Counting the levels of SiH¹⁴⁺ under −8 at R = 1.5

An electron in ℝ³ has H = −½Δ − 14/r_A − 1/r_B in atomic units, with A and B fixed 1.5 apart. How many states, not counting spin, lie below E = −8?

Intervals for energies are rounded outwards (lower ends down, upper ends up). The percentage comes from the printed numbers.

The united atom, of charge 15, has n < 15/4 there, or 1 + 4 + 9 = 14 states. The classical phase space holds 16.3. None of this is a proof.

With ξ = (r_A+r_B)/1.5, η = (r_B−r_A)/1.5 and axial angular momentum ±m, 2r_Ar_B(H + 8) splits into
X = −∂(ξ²−1)∂ + m²/(ξ²−1) + 9(ξ²−1) − 22.5ξ and Y = −∂(1−η²)∂ + m²/(1−η²) + 9(1−η²) − 19.5η.
Its positive prefactor keeps the number of negative directions, so each pair of eigenvalues with αᵢ + βⱼ < 0 is one level under −8, whose united-atom name has l = j+m and n = i+l+1. On Laguerre and Legendre series X and Y are diagonal plus squares. Dropping all squares gives αᵢ ≥ 6(2i+m+1) − m²/4 − 32.8125 and βⱼ ≥ l(l+1) − 19.5. Keeping the squares among the first N and L coefficients raises these floors, and setting the other coefficients to zero gives ceilings. That brackets the number of levels at each m:
N | L | m=0 | m=1 | m=2 | m≥3 | states | time
0 | 0 | 0–21 | 0–13 | 0–8 | 0–5 | 0–73 | 1 ms
2 | 3 | 3–16 | 3–7 | 1–4 | 0–1 | 11–40 | 10 ms
3 | 5 | 6–10 | 3–4 | 1 | 0 | 14–20 | 20 ms
4 | 7 | 6–7 | 3 | 1 | 0 | 14–15 | 20 ms
5 | 9 | 6 | 3 | 1 | 0 | 14 | 20 ms

Here are the eigenvalues, each certified to a unit in its last place, and the last β with which each α has a negative sum. All of them grow with m, so the first empty m ends the list.
m = 0: α = −20.1, −10.8, 2.4, 18.5, …; β = −11.6, 3.0, 14.2, 20.5, …. −20.1 pairs up to 14.2 (1sσ to 3dσ); −10.8 pairs up to 3.0 (2sσ, 3pσ); 2.4 pairs up to −11.6 (3sσ).
m = 1: α = −16.9, −5.2, 9.7, …; β = −3.4, 9.7, 19.3, …. −16.9 pairs up to 9.7 (2pπ, 3dπ); −5.2 pairs up to −3.4 (3pπ).
m = 2: α = −13.2, 0.4, …; β = 5.1, 17.0, …. −13.2 pairs up to 5.1 (3dδ).
m = 3: α = −9.3, …; β = 14.2, …. No sum is negative.
That makes exactly 6 + 2×(3 + 1) = 14 states.

The last level in is 3sσ, in [−11.36, −11.35], and the first out is 4fσ, in [−7.70, −7.69]. Phase space was 16% too high.

At R = 0.75, X's last terms become 2.25(ξ²−1) − 11.25ξ, and Y's 2.25(1−η²) − 9.75η.
m = 0: α = −13.1, −8.1, −0.8, 8.9, …; β = −5.1, 3.4, 9.1, 14.2, …. −13.1 pairs up to 9.1 (1sσ to 3dσ); −8.1 pairs up to 3.4 (2sσ, 3pσ); −0.8 pairs up to −5.1 (3sσ).
m = 1: α = −12.45, −5.44, 3.34, …; β = −0.04, 7.53, 13.95, …. −12.45 pairs up to 7.53 (2pπ, 3dπ); −5.44 pairs up to −0.04 (3pπ).
m = 2: α = −11.3, −2.8, …; β = 5.7, 13.4, …. −11.3 pairs up to 5.7 (3dδ).
m = 3: α = −10.0, …; β = 12.6, …. No sum is negative.
That makes exactly 6 + 2×(3 + 1) = 14 states.

At R = 3, X's last terms become 36(ξ²−1) − 45ξ, and Y's 36(1−η²) − 39η.
m = 0: α = −36.1, −15.4, 9.6, 37.9, …; β = −24.9, 1.7, 24.5, 41.9, …. −36.1 pairs up to 24.5 (1sσ to 3dσ); −15.4 pairs up to 1.7 (2sσ, 3pσ); 9.6 pairs up to −24.9 (3sσ).
m = 1: α = −26.9, −3.9, 22.9, …; β = −10.7, 14.1, 34.7, …. −26.9 pairs up to 14.1 (2pπ, 3dπ); −3.9 pairs up to −10.7 (3pπ).
m = 2: α = −17.5, 7.6, …; β = 3.7, 26.7, …. −17.5 pairs up to 3.7 (3dδ).
m = 3: α = −7.9, …; β = 18.3, …. No sum is negative.
That makes exactly 6 + 2×(3 + 1) = 14 states.